¹⁰⁷I in the g9/2–d5/2 shell model with a Gaussian force, spin 1/2

¹⁰⁷I is modelled as 13 protons and 14 neutrons outside an inert ⁸⁰Zr core, in the finite basis of the orbits 0g9/2 and 1d5/2 at ε = 0 and 3 MeV. They interact only through the force v exp(−r₁₂²/b²), for oscillator orbitals of length b, with v = −36, −24, 12 and 60 MeV in triplet-even, singlet-even, triplet-odd and singlet-odd states. Bound E, the lowest of the 155 levels with spin I = 1/2.

Bounds are rounded outwards (lower ones down, upper ones up). Gaps come from the printed numbers, and each set of other percentages is rounded to sum to 100%, counting any unlisted rest.

Diagonal elements of the interaction V, in MeV:
g9/2–g9/2, J = 0…9: −0.95, 1.08, −0.30, 0.16, −0.09, −0.16, 0.01, −0.53, 0.08, −2.03
g9/2–d5/2, J = 2…7: 0.79, −0.08, 0.02, −0.54, −0.14, −2.00 (T = 0) and −0.60, −0.01, −0.15, 0.09, −0.02, 0.37 (T = 1)
d5/2–d5/2, J = 0…5: −1.00, 0.27, −0.21, −0.40, −0.003, −1.67
Between J = 0 pairs in g9/2, d5/2, V ≈ [−0.95, −0.37; −0.37, −1.00].

Average over all determinants of protons (g9/2)¹⁰ (d5/2)³, neutrons (g9/2)¹⁰ (d5/2)⁴. Pair counts times means of the unrounded V, isospin 0 then 1, are 55·(−0.79808) + 135·(−0.03945) for g9/2–g9/2, 35·(−0.57114) + 105·0.03081 for g9/2–d5/2 and 7·(−0.96804) + 14·(−0.13898) for d5/2–d5/2. With Σε = 21, this centroid, taken without regard to spin, is −53.70.

H is the sum over 351 pairs of V + (ε₁ + ε₂)/26, whose lowest eigenvalues, with their (J, T), are at least −2.089 (7, 0), −2.029 (9, 0), −1.627 (5, 0) and −1.243 (0, 1). So E ≥ 351·(−2.089) ≥ −733.24. By Sasaki's bound one pair state holds at most (27 − 1)/2 = 13 pairs, so filling the multiplets gives E ≥ 195·(−2.089) + 156·(−2.029) ≥ −723.88.

Minimizing ⟨H⟩ over two-body density matrices that obey necessary conditions gives a lower bound. Coupled to good angular momentum, the matrix has 44 entries, with ⟨I²⟩ = 3/4 and ⟨T²⟩ ≥ 3/4. D, Q and G require ⟨O†O⟩ ≥ 0 for O = aa, a†a† and a†a, and T1 and T2 require ⟨O†O + OO†⟩ ≥ 0 for a†a†a† and a†a†a, in blocks labelled by the rank and isospin of O. Where a row's optimum clearly violates a block not yet imposed, one is named.
conditions | blocks, largest size | E ≥ | gap | violated eigenvalue | time
D | 16, 3 | −435.15 | 17389% | G(1, 0): −28 | 30 ms
DQ | 32, 3 | −62.68 | 382% | G(5, 0): −0.59 | 70 ms
DG | 36, 4 | −59.64 | 243% | Q(6, 0): −0.096 | 90 ms
DQG | 52, 4 | −57.50 | 145% | T2(7/2, 1/2): −0.12 | 0.1 s
+T1 | 76, 16 | −57.50 | 145% | T2(7/2, 1/2): −0.12 | 0.3 s
+T2 | 103, 50 | −56.76 | 111% | – | 1 s
From above, diagonalization (4,908 states, 12 s) gives −54.32. So −56.76 ≤ E ≤ −54.32 MeV, with the lower bound from the +T2 row, whose own certificate isn't printed. Gaps to that upper bound are shares of 2.19 MeV, the depth of V's lowest eigenvalue.

In the trial state, the DQG certificate's squares make up its gap of 3.18 MeV (G 81%, Q 19%). Of its 20 G blocks, these matter most. Listed, from unrounded values, are the lowest eigenvalue at the DQ optimum, the MeV lost if the block is dropped, its squares' value in the trial state, and the main transitions in its leading square.
block | eigenvalue | loss | value | transitions
(5, 0) | −0.59 | 0.69 | 1.34 | 67% d5/2→d5/2, 28% d5/2→g9/2, 5% g9/2→g9/2
(1, 1) | −0.26 | 0.27 | 0.79 | 54% g9/2→g9/2, 46% d5/2→d5/2
(7, 0) | −0.03 | 0.12 | 0.07 | 94% d5/2→g9/2, 5% g9/2→g9/2
(3, 0) | −0.54 | 0.083 | 0.29 | 83% d5/2→g9/2, 12% g9/2→g9/2, 5% d5/2→d5/2
(2, 1) | −0.05 | 0.055 | 0.05 | 88% d5/2→g9/2, 10% g9/2→g9/2
(1, 0) | −0.31 | 0.044 | 0.01 | 95% g9/2→g9/2, 5% d5/2→d5/2
(4, 0) | −0.03 | 0.0074 | 0.03 | 96% d5/2→g9/2

The orbits' occupations (uncertified), and the number of pairs in the fullest J = 0 isotriplet:
optimum | g9/2 | d5/2 | pairs
DQ | 19.48 | 7.52 | 6.88
DQG | 19.77 | 7.23 | 3.31
+T1 | 19.77 | 7.23 | 3.31
+T2 | 19.86 | 7.14 | 3.14
diagonalization | 19.96 | 7.04 | 2.99

The lowest level of each of these spins, with the same H, has these two lower bounds and upper bound:
I | DQG | +T2 | E ≤
1/2 | −57.50 | −56.76 | −54.32
3/2 | −57.55 | −56.77 | −55.74
5/2 | −57.62 | −56.76 | −56.02
7/2 | −57.70 | −56.75 | −55.18
9/2 | −57.75 | −56.70 | −55.64
11/2 | −57.74 | −56.58 | −54.99
13/2 | −57.53 | −56.38 | −55.59
These figures can't order I = 1/2, 3/2, 7/2, 9/2, 11/2 or 13/2 against I = 5/2.